Landau levels with both Rashba and Dresselhaus coupling

An electron in the continuum plane has H = ½π² + 0.4(σ_xπ_y − σ_yπ_x) + ½(σ_xπ_x − σ_yπ_y), with π = p + ½(−y, x) for a field B = 1, Pauli matrices σ and ħ = m = e = 1. With n the Landau index, the parity (−1)ⁿσ_z is conserved. Enclose E, the third Landau level of parity +1.

Bounds, including intermediate ones, are rounded outwards (lower ones down, upper ones up). Relative gaps and percentages come from the printed numbers.

The state (n, σ_z) has energy (n + ½). The Rashba term joins (n, ↑) to (n + 1, ↓), with the squared element 2·1·0.4²(n + 1) = 0.32(n + 1). The Dresselhaus term joins (n, ↓) to (n + 1, ↑), with ½(n + 1). The sector is a chain with energies aᵢ and bonds bᵢ from i to i + 1:
i | n, spin | aᵢ | bᵢ²
0 | 0, ↑ | 0.5 | 0.32
1 | 1, ↓ | 1.5 | 1
2 | 2, ↑ | 2.5 | 0.96
3 | 3, ↓ | 3.5 | 2
4 | 4, ↑ | 4.5 | 1.6
5 | 5, ↓ | 5.5 | 3
6 | 6, ↑ | 6.5 | 2.24
7 | 7, ↓ | 7.5 | 4
8 | 8, ↑ | 8.5 | 2.88
9 | 9, ↓ | 9.5 | 5
10 | 10, ↑ | 10.5 | 3.52
11 | 11, ↓ | 11.5 | 6

Cutting the chain gives upper bounds. For lower bounds, Cauchy–Schwarz trades each bond b of the tail for shifts −w and −b²/w of its two sites. If the tail then stays above ε, there are at most as many levels below ε as negative pivots dᵢ = aᵢ − ε − bᵢ²/dᵢ₊₁.

Keep 5 sites, with w alternating between 0.61 and 0.79 from b₄ on. Site 5 becomes 5.5 − 0.79 − 1.6/0.61 ≥ 2.08, and site 6 becomes 6.5 − 0.61 − 3/0.79 ≥ 2.09. Every two sites these rise by 0.95 and 0.73. At ε = 2.08:
  d₄ = 2.42 − 0.61 ≈ 1.81
  d₃ = 1.42 − 2/1.81 ≈ 0.3150276
  d₂ = 0.42 − 0.96/0.3150276 ≈ −2.6274
  d₁ = −0.58 + 1/2.6274 ≈ −0.1994
  d₀ = −1.58 + 0.32/0.1994 ≈ 0.025
With two negative pivots, E ≥ 2.08. The plain cut at ε = 2.21 has
  d₄ = 2.29
  d₃ = 1.29 − 2/2.29 ≈ 0.416638
  d₂ = 0.29 − 0.96/0.416638 ≈ −2.0142
  d₁ = −0.71 + 1/2.0142 ≈ −0.2135
  d₀ = −1.71 + 0.32/0.2135 ≈ −0.21
With three negative pivots, E ≤ 2.21.

Keep 10 sites, with w alternating between 0.63 and 0.41 from b₉ on. Site 10 becomes 10.5 − 0.41 − 5/0.63 ≥ 2.1534920, and site 11 becomes 11.5 − 0.63 − 3.52/0.41 ≥ 2.2846341. Every two sites these rise by 0.41 and 0.44. At ε = 2.0827755:
  d₉ = 7.4172245 − 0.63 ≈ 6.7872245
  d₈ = 6.4172245 − 2.88/6.7872245 ≈ 5.9928978846
  d₇ = 5.4172245 − 4/5.9928978846 ≈ 4.7497677742
  d₆ = 4.4172245 − 2.24/4.7497677742 ≈ 3.94562249618
  d₅ = 3.4172245 − 3/3.94562249618 ≈ 2.65688820252
  d₄ = 2.4172245 − 1.6/2.65688820252 ≈ 1.815016248075
  d₃ = 1.4172245 − 2/1.815016248075 ≈ 0.31530598984
  d₂ = 0.4172245 − 0.96/0.31530598984 ≈ −2.627436975
  d₁ = −0.5827755 + 1/2.627436975 ≈ −0.202176456
  d₀ = −1.5827755 + 0.32/0.202176456 ≈ 0.00000029
With two negative pivots, E ≥ 2.0827755. The plain cut at ε = 2.0827795 has
  d₉ = 7.4172205
  d₈ = 6.4172205 − 2.88/7.41722 ≈ 6.0289349
  d₇ = 5.4172205 − 4/6.0289349 ≈ 4.75375339
  d₆ = 4.4172205 − 2.24/4.75375339 ≈ 3.946013894
  d₅ = 3.4172205 − 3/3.946013894 ≈ 2.656959619
  d₄ = 2.4172205 − 1.6/2.656959619 ≈ 1.8150284348
  d₃ = 1.4172205 − 2/1.8150284348 ≈ 0.3153093885
  d₂ = 0.4172205 − 0.96/0.3153093885 ≈ −2.62740816
  d₁ = −0.5827795 + 1/2.62740816 ≈ −0.20217628
  d₀ = −1.5827795 + 0.32/0.20217628 ≈ −0.0000023
With three negative pivots, E ≤ 2.0827795.

In exact arithmetic, with gaps relative to the cyclotron energy 1:
sites | first w | lower | upper | relative gap | seconds
3 | 1.3 | 1.5 | 3.2 | 1.7 | 0.03
4 | 1.2 | 2.03 | 2.57 | 0.54 | 0.04
5 | 0.61 | 2.08 | 2.21 | 0.13 | 0.03
6 | 0.77 | 2.082 | 2.113 | 0.031 | 0.04
8 | 0.67 | 2.08277 | 2.08334 | 5.7e-4 | 0.04
10 | 0.63 | 2.0827755 | 2.0827795 | 4.0e-6 | 0.04
12 | 0.6 | 2.082775553 | 2.082775567 | 1.4e-8 | 0.04

The eigenstate's weights on sites 0 to 9 are about 0.0340, 0.2663, 0.0386, 0.3726, 0.2262, 0.0513, 0.0099, 9.8e-4, 1.1e-4 and 6.8e-6 (uncertified). They give ⟨σ_z⟩ ≈ −0.382. Second-order perturbation theory from site 2 gives 2.5 + 1/1 − 0.96/1 ≈ 2.540, which is above the best upper bound by 46% of 1.

The first three levels of each parity:
parity | level | lower | upper
+1 | 1 | 0.13385 | 0.13386
+1 | 2 | 1.03311 | 1.03312
+1 | 3 | 2.08277 | 2.08278
−1 | 1 | 0.05381 | 0.05382
−1 | 2 | 1.14227 | 1.14228
−1 | 3 | 2.09831 | 2.09832
The ground level has parity −1, and the first gap lies between 0.08003 and 0.08005.